Exactly solvable pieces for the mixed-spin (3/2, 1/2) Heisenberg model on a 1/3-depleted body-centred cubic lattice, J = (1, 1, 1)

Spins 3/2 (A and B sites) and 1/2 (C sites) sit on an infinite body-centred cubic lattice with 1/3 of its sites removed. Its 3D cell has four sites (A1, A2, B, C), and A2(0,1,0) is A2 shifted by (0,1,0) cells. Each cell's ten bonds form three symmetry classes:
class 1, J₁ = 1: A1–A2(0,1,0), A1–A2(−1,1,0) (making chains)
class 2, J₂ = 1: A1–B, A1–B(1,0,0), A2–B(0,0,−1), A2–B(1,0,−1) (making one-dimensional strands)
class 3, J₃ = 1: A1–C, A1–C(1,0,0), A2–C, A2–C(1,0,0) (making one-dimensional strands)
H = Σ J Sᵢ·Sⱼ counts each bond once, with ħ = 1. Bound the ground-state energy per site, e.

Decimal bounds are rounded outwards (lower ones down, upper ones up). Gaps and percentages come from the printed numbers.

Let cₖ be the mean of ⟨S·S⟩ over class k. The classes have 1/2, 1 and 1 bonds per site, so e = (1/2)c₁ + c₂ + c₃. An operator inequality on a small piece, averaged over its symmetry copies, constrains c₁, c₂ and c₃ in any state. Minimizing e under such constraints gives a lower bound. A piece's sites are numbered as listed, and a sum of spins shares its letter with its quantum number.

Single bonds allow −15/4 ≤ c₁, c₂ ≤ 9/4 for spins 3/2 and 3/2 and −5/4 ≤ c₃ ≤ 3/4 for spins 1/2 and 3/2, so e ≥ −55/8, with the optimum c = (−15/4, −15/4, −5/4).

Stars.
(a) On the four-arm star {B, A1, A1(−1,0,0), A2(0,0,1), A2(−1,0,1)}, K = S₂+S₃+S₄+S₅ and T = S₁+K give S₁·K = (1/2)T(T+1) − (1/2)K(K+1) − 15/8, with minimum −21/2 at (K, T) = (6, 9/2) (next −9 at (5, 7/2), then −15/2 at (4, 5/2)). Its four bonds of class 2 give 4c₂ ≥ −21/2, which the last optimum's −15 violates.
(b) On the four-arm star {C, A1, A2, A1(−1,0,0), A2(−1,0,0)}, K = S₂+S₃+S₄+S₅ and T = S₁+K give S₁·K = (1/2)T(T+1) − (1/2)K(K+1) − 3/8, with minimum −7/2 at (K, T) = (6, 11/2) (next −3 at (5, 9/2), then −5/2 at (4, 7/2)). Its four bonds of class 3 give 4c₃ ≥ −7/2, which the last optimum's −5 violates.
(c) On the six-arm star {A1, C, C(1,0,0), B, A2(0,1,0), B(1,0,0), A2(−1,1,0)}, K = S₂+…+S₇ and T = S₁+K give S₁·K = (1/2)T(T+1) − (1/2)K(K+1) − 15/8, with minimum −12 at (K, T) = (7, 11/2) (next −21/2 at (6, 9/2), then −9 at (5, 7/2)). Its bonds 1–5, 1–7 (class 1), 1–4, 1–6 (class 2) and 1–2, 1–3 (class 3) give 2c₁ + 2c₂ + 2c₃ ≥ −12, which the last optimum's −35/2 violates.
By (a), (b) and (c), e = (1/8)(4c₂) + (1/8)(4c₃) + (1/4)(2c₁ + 2c₂ + 2c₃) ≥ −21/16 − 7/16 − 3 = −19/4, now at c = (−5/2, −21/8, −7/8).

Complete multipartite pieces.
(d) On the square {C(1,0,0), B(1,0,0), A1, A1(1,0,0)} (opposite corners first), K = S₁+S₂, L = S₃+S₄ and T = K+L give K·L = (1/2)T(T+1) − (1/2)L(L+1) − (1/2)K(K+1), with minimum −8 at (K, L, T) = (2, 3, 1) (next −6 at (2, 2, 0) and (2, 3, 2)). Its bonds 2–3, 2–4 (class 2) and 1–3, 1–4 (class 3) give 2c₂ + 2c₃ ≥ −8, which the last optimum's −7 satisfies.
They gain nothing, as c = (−5/2, −21/8, −7/8) still satisfies all 6 inequalities kept for these pieces. The others aren't listed here.

Trial states give upper bounds.
Put B and C down and A1 and A2 up, reversing with each step along the second axis. Then 2 of 2, 4 of 4 and 4 of 4 bonds are antiparallel, so c = (−9/4, −9/4, −3/4) and e ≤ −33/8 = −4.125.
On each antiparallel bond, with i up and j down, now apply exp(−2iθ SˣᵢSʸⱼ), and write s = sin θ, u = cos θ. These gates commute, and a partner of spin S shortens a site's mean spin by u^(2S). Summing 2S over a site's partners gives m = 14 (A1, A2) and 12 (B, C). With g = uᵐ⁻¹, a gated bond's ⟨S·S⟩ is multiplied by gᵢgⱼ + s(gᵢ + gⱼ):
  c₁ = −(9/4)u²⁶ − (9/2)su¹³
  c₂ = −(9/4)u²⁴ − (9/4)su¹¹ − (9/4)su¹³
  c₃ = −(3/4)u²⁴ − (3/4)su¹¹ − (3/4)su¹³
At s = 0.08, c ≈ (−2.41511, −2.42955, −0.80985) and e ≤ −4.4469.

Each row keeps the pieces above it, except in the last column. Gaps run from the exact fractions above to the −4.4469 of the gated state, relative to its magnitude.
pieces added | inequalities kept for these pieces (the strongest for each left side) | e ≥ | gap | e ≥ from these and single bonds
single bonds | 6 | −6.8750 | 55% | −6.8750
stars | 16 | −4.7500 | 6.8% | −4.7500
complete multipartite pieces | 6 | −4.7500 | 6.8% | −5.3750
The last column also rests on:
  2c₁ + 2c₂ + 2c₃ ≥ −27/2, from equal weights on the complete bipartite graph of 2 + 3 sites {A1, A1(1,0,0), C(1,0,0), A2(0,1,0), B(1,0,0)}
  for complete multipartite pieces, e = (1/4)(2c₂ + 2c₃) + (1/4)(2c₁ + 2c₂ + 2c₃) ≥ −2 − 27/8 = −43/8
Of the inequalities kept in all rows together, 17 aren't printed above, as no bound in the table needs them.

So −4.7500 ≤ e ≤ −4.4469. The gated state leaves slack 0.7818 in (a), 0.2606 in (b) and 0.6910 in (c). Multiplied by 1/8, 1/8 and 1/4, that is 32%, 11% and 57% of the gap of 0.3031. With e ≤ −4.4469, single bonds and the lettered inequalities force −3.107 ≤ c₁ ≤ −1.893; −2.625 ≤ c₂ ≤ −2.018; −0.875 ≤ c₃ ≤ −0.268.

Varying J₃ alone also uses:
  2c₁ + 2c₂ ≥ −21/2, from equal weights on the four-arm star {A1, B, A2(0,1,0), B(1,0,0), A2(−1,1,0)}
The bound is then a broken line:
J₃ | optimal c | e ≥
0 to 1/2 | (−21/8, −21/8, −3/4) | −63/16 − (3/4)J₃
1/2 to 2 | (−5/2, −21/8, −7/8) | −31/8 − (7/8)J₃